Order of two Bloch levels at Γ in a hexagonal lattice with plane group p6mm

A particle in the infinite continuum has H = −∇² + V, with

V = −0.6 C₁ − 0.1 C₂
C₁ = cos x + cos y + cos(x − y)
C₂ = cos(3x − 2y) + cos(3x − y) + cos(2x − 3y) + cos(2x + y) + cos(x − 3y) + cos(x + 2y)

The coordinates are the phases bᵢ·r of the cell's reciprocal basis, so ∇² = ∂x² + ∂x∂y + ∂y², with energies in units of ħ²b₁²/2m. Reciprocal vectors G = (h, j) have integer entries, and |G|² = h² + hj + j².

At Bloch vector k = (0, 0), sector A is odd under (x, y) → (−x, −x + y) and (x, x − y). Sector B is even under (y, x), and odd under (−y, −x). Bound their lowest levels, E_A and E_B, and Δ = E_B − E_A.

Bounds are rounded outwards (lower ones down, upper ones up). Percentages and bounds on Δ come from the printed numbers.

Term by term, V ≥ v = −(0.6×3 + 0.1×6) = −2.4.

Sector A has symmetrized waves of kinetic energy 1, 3, 4, …, of which 14 are needed.

function | kinetic energy t | mean square
f₁ = cos y − cos(x − y) | 1 | 1
f₂ = cos(2x − y) − cos(x + y) | 3 | 1
f₃ = cos 2y − cos(2x − 2y) | 4 | 1
f₄ = cos(3x − y) − cos(2x + y) | 7 | 1
f₅ = cos(3x − 2y) − cos(x + 2y) | 7 | 1
f₆ = cos(2x − 3y) − cos(x − 3y) | 7 | 1
f₇ = cos 3y − cos(3x − 3y) | 9 | 1
f₈ = cos(4x − 2y) − cos(2x + 2y) | 12 | 1
f₉ = cos(4x − y) − cos(3x + y) | 13 | 1
f₁₀ = cos(4x − 3y) − cos(x + 3y) | 13 | 1
f₁₁ = cos(3x − 4y) − cos(x − 4y) | 13 | 1
f₁₂ = cos 4y − cos(4x − 4y) | 16 | 1
f₁₃ = cos(5x − 2y) − cos(3x + 2y) | 19 | 1
f₁₄ = cos(5x − 3y) − cos(2x + 3y) | 19 | 1

C₁f₁ = −(1/2) f₁ − (1/2) f₂ + (1/2) f₃
C₂f₁ = −(1/2) f₂ − (1/2) f₃ + (1/2) f₄ + (1/2) f₅ − (1/2) f₇ − (1/2) f₈ − (1/2) f₁₀ − (1/2) f₁₁
Vf₁ = 0.3 f₁ + 0.35 f₂ − 0.25 f₃ − 0.05 f₄ − 0.05 f₅ + 0.05 f₇ + 0.05 f₈ + 0.05 f₁₀ + 0.05 f₁₁
C₁f₂ = −(1/2) f₁ − (1/2) f₃ + (1/2) f₄ + (1/2) f₅
C₂f₂ = −(1/2) f₁ + f₃ − (1/2) f₅ − (1/2) f₆ − (1/2) f₉ + (1/2) f₁₁ − (1/2) f₁₂ + (1/2) f₁₃ + (1/2) f₁₄
Vf₂ = 0.35 f₁ + 0.2 f₃ − 0.3 f₄ − 0.25 f₅ + 0.05 f₆ + 0.05 f₉ − 0.05 f₁₁ + 0.05 f₁₂ − 0.05 f₁₃ − 0.05 f₁₄

So f₁ has energy θ = 1 + 0.3 = 1.3, and squared couplings (after normalization) w₂ = 0.35² = 0.1225, w₃ = 0.25² = 0.0625, w₄ = 0.05² = 0.0025, w₅ = 0.05² = 0.0025, w₇ = 0.05² = 0.0025, w₈ = 0.05² = 0.0025, w₁₀ = 0.05² = 0.0025 and w₁₁ = 0.05² = 0.0025. Orthogonal to f₁ and f₂, H ≥ t + v ≥ 4 − 2.4 = 1.6. So E = 1.072 is a lower bound if the Schur complement of H − E on f₁ and f₂ is nonnegative. Each other function lowers that by at most the product of its couplings over t + v − E, which leaves [[a, b], [b, c]], with
a = 0.228 − 0.0625/0.528 − 0.005/3.528 − 0.0025/5.528 − 0.0025/8.528 − 0.005/9.528 ≥ 0.1069
c = 1.928 − 0.04/0.528 − 0.155/3.528 − 0.005/9.528 − 0.0025/12.528 − 0.005/15.528 ≥ 1.8072
|b| = |0.35 + 0.05/0.528 − 0.0275/3.528 + 0.0025/9.528| ≤ 0.4372
As a > 0 and ac ≥ b², E_A ≥ 1.072. From above, f₁ + u f₂ has energy (1.3 + 0.7 u + 3 u²)/(1 + u²), and u = −0.2 gives E_A ≤ 1.231.

Sector B starts at t = 1, 3, 3, …, of which 14 are needed.

function | t | mean square
g₁ = sin x + sin y | 1 | 1
g₂ = sin(2x − y) − sin(x − 2y) | 3 | 1
g₃ = sin(x + y) | 3 | 1/2
g₄ = sin 2x + sin 2y | 4 | 1
g₅ = sin(3x − y) − sin(x − 3y) | 7 | 1
g₆ = sin(3x − 2y) − sin(2x − 3y) | 7 | 1
g₇ = sin(2x + y) + sin(x + 2y) | 7 | 1
g₈ = sin 3x + sin 3y | 9 | 1
g₉ = sin(4x − 2y) − sin(2x − 4y) | 12 | 1
g₁₀ = sin(2x + 2y) | 12 | 1/2
g₁₁ = sin(4x − y) − sin(x − 4y) | 13 | 1
g₁₂ = sin(3x + y) + sin(x + 3y) | 13 | 1
g₁₃ = sin 4x + sin 4y | 16 | 1
g₁₄ = sin(3x + 2y) + sin(2x + 3y) | 19 | 1

C₁g₁ = (1/2) g₁ + (1/2) g₂ + g₃ + (1/2) g₄
C₂g₁ = −(1/2) g₂ − g₃ − (1/2) g₄ + (1/2) g₅ − (1/2) g₆ + (1/2) g₈ + (1/2) g₉ + g₁₀ + (1/2) g₁₁ + (1/2) g₁₂
Vg₁ = −0.3 g₁ − 0.25 g₂ − 0.5 g₃ − 0.25 g₄ − 0.05 g₅ + 0.05 g₆ − 0.05 g₈ − 0.05 g₉ − 0.1 g₁₀ − 0.05 g₁₁ − 0.05 g₁₂
C₁g₃ = (1/2) g₁ + (1/2) g₄ + (1/2) g₇
C₂g₃ = −(1/2) g₁ + (1/2) g₆ + (1/2) g₁₁ + (1/2) g₁₃ + (1/2) g₁₄
Vg₃ = −0.25 g₁ − 0.3 g₄ − 0.05 g₆ − 0.3 g₇ − 0.05 g₁₁ − 0.05 g₁₃ − 0.05 g₁₄

Here θ = 1 − 0.3 = 0.7, and w₂ = 0.25² = 0.0625, w₃ = 0.5²/2 = 0.125, w₄ = 0.25² = 0.0625, w₅ = 0.05² = 0.0025, w₆ = 0.05² = 0.0025, w₈ = 0.05² = 0.0025, w₉ = 0.05² = 0.0025, w₁₀ = 0.1²/2 = 0.005, w₁₁ = 0.05² = 0.0025 and w₁₂ = 0.05² = 0.0025. Keeping g₁ and g₃, with E = 0.334 below 3 − 2.4:
a = 0.366 − 0.0625/0.266 − 0.0625/1.266 − 0.005/4.266 − 0.0025/6.266 − 0.0075/9.266 − 0.005/10.266 ≥ 0.0788
c = 1.333 − 0.09/1.266 − 0.0925/4.266 − 0.0025/10.266 − 0.0025/13.266 − 0.0025/16.266 ≥ 1.2396
|b| = |−0.25 − 0.075/1.266 + 0.0025/4.266 − 0.0025/10.266| ≤ 0.3089
As a > 0 and ac ≥ b², E_B ≥ 0.334. From above, g₁ + u g₃ has energy (0.7 − 0.5 u + 1.5 u²)/(1 + 0.5 u²), and u = 0.21 gives E_B ≤ 0.647.

So far −0.897 ≤ Δ ≤ −0.425, which already puts B lower. Now let P project on a sector's n functions of least kinetic energy, listed above or not. Ritz's upper bound ignores the rest. Schur's lower bound keeps the couplings to them, but lowers V to −2.4 among them. Aronszajn's lowers W = V + 2.4 ≥ 0 to WP(PWP)⁻¹PW, and also bounds the second level, which Temple's inequality needs.

sector | n | Ritz (upper) | Schur | Aronszajn | Temple | (upper − best lower)/splitting | time
A | 1 | 1.30 | 0.44 | 0.48 | no bound | 132% | 3 ms
A | 3 | 1.2019 | 1.2003 | 1.2003 | 1.1959 | 0.26% | 3 ms
A | 7 | 1.20148 | 1.20055 | 1.20056 | 1.19673 | 0.15% | 3 ms
A | 18 | 1.20071406 | 1.20071387 | 1.20071387 | 1.20071166 | 3.1×10⁻⁵% | 3 ms
B | 1 | 0.70 | 0.19 | 0.24 | no bound | 74% | 3 ms
B | 3 | 0.63 | 0.50 | 0.51 | 0.49 | 19% | 3 ms
B | 7 | 0.5830 | 0.5794 | 0.5796 | 0.5705 | 0.55% | 3 ms
B | 17 | 0.580125 | 0.580113 | 0.580113 | 0.580028 | 0.0019% | 3 ms

Hence −0.62060106 ≤ Δ ≤ −0.62058887, and B is lower. Among all the levels at this k (uncertified), E_A is shared by bands 5 and 6 and E_B is shared by bands 2 and 3.

First-order perturbation theory gives Δ = −0.6. Second order gives 1.3 − 0.1225/2 − 0.0625/3 − 0.005/6 − 0.0025/8 − 0.0025/11 − 0.005/12 ≈ 1.21613 for A, which is provably too high, by about 2.5% of |Δ|. For B it gives 0.7 − 0.1875/2 − 0.0625/3 − 0.005/6 − 0.0025/8 − 0.0075/11 − 0.005/12 ≈ 0.58317, which is provably too high, by about 0.49% of |Δ|.

Against E_B ≈ 0.580115 (from a more precise calculation), at n = 7 the Ritz value, 0.582945, is 0.002830 too high and the Schur bound, 0.579464, is 0.000651 too low. The omitted part of the state has mean kinetic energy 11 and mean potential −0.7 (uncertified), where the bound assumes −2.4. Giving every omitted function the least of their kinetic energies, 9, makes the Schur bound 0.578289, which multiplies its error by 2.8.